The vertical singlet–triplet gap of chrysene, by partitioning

Chrysene, C₁₈H₁₂, has the SMILES c1ccc2c(c1)ccc1c3ccccc3ccc21, whose order numbers its heavy atoms. It is held planar, with these (y, z) in Å and their images under (y, z) → (−y, −z): C1 (−0.07, 4.67), C2 (1.24, 4.16), C3 (1.46, 2.79), C4 (0.38, 1.87), C5 (−0.95, 2.40), C6 (−1.14, 3.81), C7 (−2.05, 1.51), C8 (−1.87, 0.15), C9 (−0.56, −0.43). Hydrogens lie on the outer bisectors, with C–H = 1.09 Å. Ĥ is the Coulomb Hamiltonian of 4 of its 18 valence π electrons (116 electrons in all are frozen) in 11 orbitals: π₈² π₉² of Hartree–Fock (RHF) in 6-31G, and the 9 virtual π combinations closest to the STO-3G space. Its rounded integrals define a finite-basis problem, not the continuum one. Energies are in mEh, with totals counted from E(RHF) = −688.416 Eh. The Fock levels are π₈ −290 (11% each on C10 and C4), π₉ −267 (14% each on C16 and C7), π₁₀ 143 (14% each on C16 and C7), π₁₁ 171 (12% each on C10 and C4), π₁₂ 206, π₁₃ 258, π₁₄ 279 (11% each on C11 and C3), π₁₅ 347 (16% each on C16 and C7), π₁₆ 382 (12% each on C1 and C13), π₁₇ 472 (11% each on C15 and C5) and π₁₈ 533 (12% each on C18 and C9). Percentages are uncertified weights of orbitals on atoms and, below, of vectors in excitations i → a of the RHF determinant (only the largest are listed). The active orbitals are then relaxed to minimize the mean energy of the two states below (CASSCF), and keep their names.

Bound G = E(triplet) − E(singlet) between the lowest states of each spin in these orbitals (labels in C₂h), from growing sets of perturbatively selected configurations. Bounds are rounded outwards. Widths are taken from the printed bounds; other table entries, intermediate steps and diagnostics use unrounded values.

As an exception, the bounds on G come from the printed bounds on the two energies. The Ritz bound U is rounded up.

Each set starts from the heaviest configuration in its spin's lowest state, as found by an untimed diagonalization. The kept configurations give a Ritz bound U, with residual r. Replacing Ĥ's block among the others by anything smaller gives a lower bound, as a small Schur complement. Two choices are a flat floor q, and a scaled diagonal U + κ(D − U), with D each configuration's mean energy. The best q and κ are found from that whole block, and proved by Cholesky factorizations. For small r, the scaled bound is usually about U − e₂/κ, where e₂ = Σr²/(D − U) is the second-order correction.

The singlet (620 ¹Ag states) starts from RHF's occupations. Its largest second-order terms are 6.42 (π₈ π₉ → π₁₀ π₁₁), 2.32 (π₉² → π₁₀²) and 2.20 (π₈ π₉ → π₁₂ π₁₃). With a residual norm of 125.48 and q = 228, the flat bound is 114.05 − √(113.95² + 125.48²) ≈ −55.5.
kept | ms | U | ‖r‖ | q | flat bound | e₂ | κ | scaled bound | state that limits κ
1 | 120 | 0.2 | 125 | 228 | −55.5 | 27.0 | 0.65 | −37.4 | 26% π₉ → π₁₂
5 | 110 | −9.6 | 94.7 | 232 | −43.7 | 12.8 | 0.67 | −28.6 | 17% π₈ → π₁₂
17 | 110 | −16.5 | 62.2 | 233 | −31.6 | 4.76 | 0.68 | −23.6 | 21% π₉ → π₁₂
53 | 100 | −19.6 | 35.7 | 251 | −25.0 | 1.41 | 0.72 | −21.8 | 24% π₈ → π₁₂
127 | 110 | −20.67 | 19.4 | 271 | −22.16 | 0.329 | 0.75 | −21.14 | 4.7% π₈² π₉² → π₁₀ π₁₁ π₁₂ π₁₃
280 | 170 | −20.946 | 6.93 | 278 | −21.125 | 0.0350 | 0.78 | −20.994 | 8.6% π₈² π₉² → π₁₁ π₁₃ π₁₄ π₁₅
With 127 kept, the scaled bound is 0.16 under the uncertified −20.981, and the flat one 1.2.

The triplet (750 ³Bu states) starts from π₉ → π₁₀. Its largest second-order terms are 3.60 (π₉ → π₁₄), 1.78 (π₈² π₉ → π₁₀ π₁₁²) and 1.64 (π₈ π₉ → π₁₁ π₁₂). With a residual norm of 113.29 and q = 159, the flat bound is 157.91 − √(1.09² + 113.29²) ≈ 44.6.
kept | ms | U | ‖r‖ | q | flat bound | e₂ | κ | scaled bound | state that limits κ
1 | 160 | 156.9 | 113 | 159 | 44.6 | 29.3 | 0.04 | 53.9 | 48% π₈ → π₁₀
7 | 180 | 150.1 | 106 | 161 | 49.2 | 20.4 | 0.17 | 82.2 | 47% π₈ → π₁₀
19 | 180 | 143.5 | 85.3 | 163 | 61.0 | 11.9 | 0.27 | 106.0 | 52% π₉ → π₁₁
59 | 180 | 135.9 | 51.0 | 287 | 117.7 | 3.39 | 0.71 | 130.9 | 40% π₈ → π₁₄
150 | 200 | 133.01 | 22.3 | 451 | 131.33 | 0.551 | 0.74 | 132.23 | 14% π₈ π₉² → π₁₁² π₁₄
338 | 370 | 132.55 | 9.93 | 467 | 132.22 | 0.0866 | 0.79 | 132.42 | 6.5% π₈² π₉² → π₁₁ π₁₂ π₁₄ π₁₆
With 150 kept, the scaled bound is 0.23 under the uncertified 132.455, and the flat one 1.1. Ignoring the signs outside the kept 150, as Gershgorin's discs do, would cut κ from 0.74 to −0.44.

Factorizations show that no other symmetry of either spin in this space falls below its bound. Row by row, with the better lower bound, G lies in [53.7, 194.3], [91.8, 178.7], [122.5, 167.1], [150.5, 157.7], [152.90, 154.15] and [153.366, 153.544]. The last is [4.1733, 4.1782] eV, with a width of 0.12% of the uncertified |G| = 153.4 mEh. In this space the singlet is lower, as row 1 is the first to show.